Overlapping pair projectors on a star with three arms

Each site has d states, and Pᵢⱼ projects two sites on the pair state (i,j) = Σₖ|kk⟩/√d. Enclose the lowest eigenvalue E₀ of
  (a) H = −P₁₂ − 2P₁₃ − 2P₁₄, with d = 5
  (b) H = −P₁₂ − 3P₁₃ − 2P₁₄, with d = 3
  (c) H = −P₁₂ − P₁₃ − P₁₄, with d = 3

Bounds, including intermediate ones, are rounded outwards (lower ones down, upper ones up). Percentages come from the rounded numbers as printed.

(a) Giving each term its own lowest eigenvalue, E₀ ≥ −5. Two projectors that share a site obey PP′P = P/d², so their ranges overlap by 1/d. Divide each bond's coupling into weights w for its two ends. Around one site, Σ wP is then at most the top eigenvalue of the Gram matrix with diagonal w and other entries √(ww′)/d. That matrix is diagonal plus rank one, so a number λ, no less than any w, is at least that eigenvalue if Σ w/(dλ − (d − 1)w) ≤ 1. Split −H into the left sides of
  P₁₂ + 2P₁₃ + 2P₁₄ ≤ 2.51, as 1/8.55 + 2/4.55 + 2/4.55 ≤ 0.9961
So E₀ ≥ −2.51.

For an upper bound, take a + b with a = (1,3)(2,4), b = (1,4)(2,3). Two such products, drawn together, form loops, and overlap by d^(loops − pairs). Pᵢⱼ multiplies that by 1 if i and j are an odd number of steps apart on a loop, by 1/d if an even number, and by 1/d² if on different loops. So
  ⟨a|H|a⟩ = −(2 + 3/25) = −53/25
  ⟨a|b⟩ = 1/5, ⟨a|H|b⟩ = −(1/5)(4 + 1/5) = −21/25
  ⟨b|H|b⟩ = −(2 + 3/25) = −53/25
and ⟨H⟩ = [−53/25 + 2·(−21/25) − 53/25]/[1 + 2·(1/5) + 1] = −37/15 ≤ −2.4666.

Hence −2.51 ≤ E₀ ≤ −2.4666, a gap of 1.9% of the trial energy's depth below the spectrum's mean (at −1/5). Numerically (uncertified) E₀ ≈ −2.5062, so the upper bound has 91% of the slack.

(b) Term by term, E₀ ≥ −6. Split −H into the left sides of
  P₁₂ + 3P₁₃ + 2P₁₄ ≤ 3.67, as 1/9.01 + 3/5.01 + 2/7.01 ≤ 0.9951
So E₀ ≥ −3.67.

For an upper bound, take 5a + 2b + c with a = (1,3)(2,4), b = (1,4)(2,3), c = (1,2)(3,4). So
  ⟨a|H|a⟩ = −(3 + 3/9) = −10/3
  ⟨a|b⟩ = 1/3, ⟨a|H|b⟩ = −(1/3)(5 + 1/3) = −16/9
  ⟨a|c⟩ = 1/3, ⟨a|H|c⟩ = −(1/3)(4 + 2/3) = −14/9
  ⟨b|H|b⟩ = −(2 + 4/9) = −22/9
  ⟨b|c⟩ = 1/3, ⟨b|H|c⟩ = −(1/3)(3 + 3/3) = −4/3
  ⟨c|H|c⟩ = −(1 + 5/9) = −14/9
and ⟨H⟩ = [25·(−10/3) + 20·(−16/9) + 10·(−14/9) + 4·(−22/9) + 4·(−4/3) − 14/9]/[25 + 20·(1/3) + 10·(1/3) + 4 + 4·(1/3) + 1] = −340/93 ≤ −3.6559.

Hence −3.67 ≤ E₀ ≤ −3.6559, a gap of 0.47% of the trial energy's depth below the spectrum's mean (at −2/3). Numerically E₀ ≈ −3.6606, so the lower bound has 67% of the slack.

(c) Term by term, E₀ ≥ −3. Split −H into the left sides of
  P₁₂ + P₁₃ + P₁₄ ≤ 5/3, as 1/3 + 1/3 + 1/3 = 1
So E₀ ≥ −5/3 ≥ −1.6667.

For an upper bound, take a + b + c with a = (1,2)(3,4), b = (1,3)(2,4), c = (1,4)(2,3). So
  ⟨a|H|a⟩ = −(1 + 2/9) = −11/9
  ⟨a|b⟩ = 1/3, ⟨a|H|b⟩ = −(1/3)(2 + 1/3) = −7/9
  ⟨a|c⟩ = 1/3, ⟨a|H|c⟩ = −(1/3)(2 + 1/3) = −7/9
  ⟨b|H|b⟩ = −(1 + 2/9) = −11/9
  ⟨b|c⟩ = 1/3, ⟨b|H|c⟩ = −(1/3)(2 + 1/3) = −7/9
  ⟨c|H|c⟩ = −(1 + 2/9) = −11/9
and ⟨H⟩ = [−11/9 + 2·(−7/9) + 2·(−7/9) − 11/9 + 2·(−7/9) − 11/9]/[1 + 2·(1/3) + 2·(1/3) + 1 + 2·(1/3) + 1] = −5/3 ≤ −1.6666. The bounds meet, so E₀ = −5/3 ≈ −1.6667.